Ground-state bootstrap of a soft mode with two components

On the whole of ℝ², with ħ = 1, H = ½(p_x² + p_y²) + V and
  V = −(x² + y²) + 0.5(x² + y²)² − x²y² + 0.1(x² + y²)³.
Bound the ground energy E₀ on both sides.

Bounds, including derived ones, are rounded outwards (lower ones down, upper ones up). Widths, growth factors and percentages come from the printed numbers, and keep two significant digits.

Expanded, V = 0.1x⁶ + 0.3x⁴y² + 0.3x²y⁴ + 0.1y⁶ + 0.5x⁴ + 0.5y⁴ − x² − y². The ground state is invariant under y → −y, x → −x and (x, y) → (y, x). The partial derivatives of V are
  V_x = 0.6x⁵ + 1.2x³y² + 0.6xy⁴ + 2x³ − 2x
  V_y = 0.6x⁴y + 1.2x²y³ + 0.6y⁵ + 2y³ − 2y
Stationarity, ⟨[H, O]⟩ = 0, gives
  O = xp_x: ⟨p_x²⟩ = 0.6⟨x⁶⟩ + 1.2⟨x⁴y²⟩ + 0.6⟨x²y⁴⟩ + 2⟨x⁴⟩ − 2⟨x²⟩
So E₀ = ⟨ε⟩, with ε = 0.4x⁶ + 1.2x⁴y² + 1.2x²y⁴ + 0.4y⁶ + 1.5x⁴ + 1.5y⁴ − 2x² − 2y².

Every state has ⟨O†O⟩ ≥ 0, and the ground state also has ⟨O†[H, O]⟩ ≥ 0, as O cannot lower its energy. For O = ∂_x + W, with a polynomial W, these are ⟨P⟩ ≥ 0 and ⟨N⟩ ≥ 0, where
  P = xV_x + W² − W_x, N = ½V_xx − 2WV_x + 0.5|∇W|², and likewise in the other variables.

From below:
  O = ∂_x + 0.5x + 0.4x³ + 0.2xy²: P₁ = 0.76x⁶ + 1.36x⁴y² + 0.64x²y⁴ + 2.4x⁴ + 0.2x²y² − 2.95x² − 0.2y² − 0.5
  O = ∂_y + 0.5y + 0.2x²y + 0.4y³: P₂ = 0.64x⁴y² + 1.36x²y⁴ + 0.76y⁶ + 0.2x²y² + 2.4y⁴ − 0.2x² − 2.95y² − 0.5
  ε − 0.5P₁ − 0.5P₂ = 0.02x⁶ + 0.2x⁴y² + 0.2x²y⁴ + 0.02y⁶ + 0.3x⁴ − 0.2x²y² + 0.3y⁴ − 0.425x² − 0.425y² + 0.5
This equals 0.22 + Σ vᵀGv, where the positive pivots of G's Gaussian elimination show that it is a sum of squares:
  v = (y², x², 1), G = [0.3992, 0.085, −0.2775; 0.085, 0.3, −0.2125; −0.2775, −0.2125, 0.28], pivots ≈ 0.40, 0.28, 0.0036
  v = (xy², x³), G = [0.06, −0.0335; −0.0335, 0.02], pivots ≈ 0.060, 0.0013
  v = (y³, x²y, y), G = [0.02, 0.07, −0.0496; 0.07, 0.267, −0.185; −0.0496, −0.185, 0.13], pivots ≈ 0.020, 0.022, 0.0011
Hence E₀ ≥ 0.22.

From above:
  O = ∂_x + 3x: N₃ = −3.6x⁶ − 7.2x⁴y² − 3.6x²y⁴ − 10.5x⁴ + 1.8x²y² + 0.3y⁴ + 15x² + 3.5
  O = ∂_y + 3y: N₄ = −3.6x⁴y² − 7.2x²y⁴ − 3.6y⁶ + 0.3x⁴ + 1.8x²y² − 10.5y⁴ + 15y² + 3.5
  −ε − 0.13N₃ − 0.13N₄ = 0.068x⁶ + 0.204x⁴y² + 0.204x²y⁴ + 0.068y⁶ − 0.174x⁴ − 0.468x²y² − 0.174y⁴ + 0.05x² + 0.05y² − 0.91
This equals −1.1 + Σ vᵀGv:
  v = (y², x², 1), G = [0.062, 0.04, −0.0955; 0.04, 0.062, −0.0955; −0.0955, −0.0955, 0.19], pivots ≈ 0.062, 0.036, 0.011
  v = (xy², x³, x), G = [0.0904, 0.05685, −0.137; 0.05685, 0.068, −0.118; −0.137, −0.118, 0.241], pivots ≈ 0.090, 0.032, 0.0019
  v = (y³, x²y, y), G = [0.068, 0.0568, −0.118; 0.0568, 0.0903, −0.137; −0.118, −0.137, 0.241], pivots ≈ 0.068, 0.043, 0.0018
Hence E₀ ≤ 1.1.

Give weight 1 to x and y and weight 3 to each momentum. Both conditions, for all O up to a total weight, and stationarity, for products of two such O, form a semidefinite program in the moments. Its least and greatest ⟨H⟩ bound E₀, and its duals are checked exactly. The width between the bounds is relative to the zero-point energy, E₀ − min V ≈ 1.15.

constraints | free moments | lower | upper | width | seconds
⟨V⟩ with position moments only | 5 | −0.6677 | none | — | 0.03
weight 3, without ⟨O†[H, O]⟩ ≥ 0 | 5 | 0.281 | none | — | 0.04
weight 3 (12 operators) | 7 | 0.281 | 0.987 | 0.61 | 0.07
weight 4 (21 operators) | 12 | 0.4730 | 0.541 | 0.059 | 0.1
weight 5 (33 operators) | 18 | 0.48158 | 0.4868 | 0.0045 | 0.2
weight 6 (51 operators) | 24 | 0.482213 | 0.48246 | 2.1×10⁻⁴ | 0.2
weight 7 (75 operators) | 33 | 0.48223262 | 0.48223279 | 1.5×10⁻⁷ | 0.4

Trial states give E₀ ≤ 0.4912 (Hartree product) and E₀ ≤ 0.48223267 (44 oscillator states a variable). The bootstrap's upper bound passes the first at weight 5.

With constraints left out at weight 5, each bound's distance from the opposite end of the best interval, [0.48223262, 0.48223267], grows by the factor in brackets:

restriction | lower | upper
momenta appear in no product | 0.4731 (×14) | 0.909 (×93)
no O above weight 3 mixes variables | 0.465 (×26) | 0.676 (×42)
⟨O†O⟩ only without momenta | −0.098 (×890) | 0.719 (×52)
⟨O†[H, O]⟩ ≥ 0 only to weight 4, stationarity kept | 0.4764 (×8.9) | 0.4921 (×2.2)
⟨O†O⟩ only to weight 4 | 0.4803 (×3.0) | 0.530 (×10)

The same constraints bound other means. The further columns are uncertified.

mean of | certified at weight 5 | a loose optimum at weight 3, without ⟨O†[H, O]⟩ ≥ 0 | Hartree product state
x² | [0.4118, 0.4182] | 0.56 | 0.41
x²y² | [0.1535, 0.1594] | 0.32 | 0.17
x⁴ | [0.4247, 0.4283] | 0.32 | 0.41
p_x² | [0.6686, 0.6746] | 0.70 | 0.67

O = x − 0.11x³ − 0.05xy² has zero mean, ⟨O[H, O]⟩ ≤ 0.3705 and ⟨O²⟩ ≥ 0.3124, so E₁ − E₀ ≤ 1.186 (diagonalization gives 1.167). A Gaussian with variances 0.36 and 0.36 gives E₀ ≤ 0.588, above the best upper bound by 9.2% of the zero-point energy. The harmonic approximation min V + ½Σω, with min V ≈ −0.668 and ω ≈ 1.53, 2.38, gives 1.287, which is provably too high.